The monomer–dimer gas on a three-dimensional net with coordination 6 and 8

The infinite net has sites A and B in each cell (r₁,r₂,r₃). The bonds are A–A(0,0,1), A–B, A–B(0,−1,0), A–B(0,0,−1), A–B(1,−1,0), B–B(1,0,0), B–B(1,0,1) and their translates, where a bare letter means cell 0. Dimers cover bonds, no two sharing a site, with activity z = 1. Bound the pressure p = lim (ln Z)/N per site.

Bounds are rounded outwards (lower ones down, upper ones up), and the gaps between them come from the printed numbers.

By Heilmann–Lieb the matching polynomial's roots are real, with squares x ≤ 4(8 − 1) = 28. So p is the mean of g(x) = ½ ln(1 + x), whose derivatives alternate in sign. By Godsil, ⟨xᵏ⟩ counts closed walks of length 2k on the tree of self-avoiding paths.

From A, the paths of 1, 2, … steps number 6, 38, 232, 1376, 8040, and the closed walks of 2, 4, … steps 6, 6² + 2×5 + 4×7 = 74, 6³ + 2×6×38 + 2×5² + 4×7² + 232 = 1150, then 20026 and 372790.
From B, the paths of 1, 2, … steps number 8, 48, 282, 1666, 9774, and the closed walks of 2, 4, … steps 8, 8² + 4×5 + 4×7 = 112, 8³ + 2×8×48 + 4×5² + 4×7² + 282 = 1858, then 33584 and 639694.
With two rings of 3 bonds per cell, the mean first departs from that on the tree of all non-reversing paths at k = 3: 1510 − 6×2/2 = 1504.

For k = 0, 1, …, the moments mₖ = ⟨xᵏ⟩ begin 1, 7, 93, 1504, 26805, 506242, 9935694, 200406367. The means of (28 − x)xᵏ begin 21, 103, 1100, 15307, 244298, 4239082.

A Gauss, Radau or Lobatto rule replaces the spectrum by a few weighted nodes with the same moments up to order K, fixing none, one or both ends of x's range as nodes. The others are the roots of a polynomial that is orthogonal under the weight which vanishes at those ends. The rule integrates a Hermite interpolant of g, whose remainder has one sign, so rules with a node at 0 give lower bounds and the others upper bounds.
K = 1: Lobatto gives (3/4) g(0) + (1/4) g(28), so p ≥ 0.420.
   Gauss gives g(7), so p ≤ 1.040.
K = 2: Radau gives (44/93) g(0) + (49/93) g(93/7), so p ≥ 0.700.
   Radau gives (441/485) g(103/21) + (44/485) g(28) ≈ 0.80733 + 0.15274, so p ≤ 0.961.
K = 3: Lobatto gives 0.4056 g(0) + 0.5568 g(1100/103) + 0.03762 g(28) ≈ 0 + 0.684 + 0.063, so p ≥ 0.747.
   Gauss, from the roots of 44x² − 853x + 1879, gives 0.6881 g(2.534) + 0.31191 g(16.852) ≈ 0.4343 + 0.4495, so p ≤ 0.884.
K = 4: Radau, from the roots of 1879x² − 47763x + 230849, gives 0.3087 g(0) + 0.4893 g(6.490) + 0.20203 g(18.929) ≈ 0 + 0.4926 + 0.3023, so p ≥ 0.794.
   Radau, from the roots of 12491x² − 208147x + 366621, gives 0.6225 g(2.002) + 0.3610 g(14.66) + 0.01645 g(28) ≈ 0.342 + 0.497 + 0.028, so p ≤ 0.867.
K = 5: Lobatto, from the roots of 122207x² − 2774998x + 11474517, gives 0.27878 g(0) + 0.46766 g(5.437) + 0.24626 g(17.27) + 0.0072988 g(28) ≈ 0 + 0.435 + 0.358 + 0.012, so p ≥ 0.805.
   Gauss, from the roots of 71255x³ − 2235999x² + 16988398x − 18138399, gives 0.5039 g(1.272) + 0.35573 g(9.9055) + 0.14034 g(20.203) ≈ 0.2068 + 0.4250 + 0.2143, so p ≤ 0.847.

Gaps are relative to the last row's midpoint, p ≈ 0.828.
K | p ≥ | p ≤ | gap/p
6 | 0.817 | 0.842 | 3.0%
7 | 0.820 | 0.835 | 1.8%
8 | 0.8248 | 0.8330 | 0.99%
9 | 0.8258 | 0.8308 | 0.60%
These rules and 9 exact moments took 1 s. The Mayer series begins 7/2 − 93/4 + 752/3 − 26805/8 ≈ −3120, with growing terms. Over a range of z, K = 8 gives:
z | p ≥ | p ≤
1/4 | 0.41598 | 0.41620
1/2 | 0.6033 | 0.6051
1 | 0.8248 | 0.8330
2 | 1.071 | 1.097
4 | 1.334 | 1.389
10 | 1.696 | 1.809

The covered share of the sites is ρ = ⟨zx/(1 + zx)⟩. Its derivatives in x alternate too, and the rules without the top node are Padé approximants. These are the first few.
ρ ≤ 7z/(1 + 7z) = 0.8750
ρ ≥ 49z/(7 + 93z) = 0.4900
ρ ≤ (308z + 1879z²)/(44 + 853z + 1879z²) ≤ 0.7879
ρ ≥ (13153z + 159594z²)/(1879 + 47763z + 230849z²) ≥ 0.6158
ρ ≤ (498785z + 9025278z² + 18138399z³)/(71255 + 2235999z + 16988398z² + 18138399z³) ≤ 0.7390
K = 9 gives 0.683 ≤ ρ ≤ 0.704. The Bethe approximation, which ignores rings, gives p ≈ 0.8300, and that is not excluded by the bounds.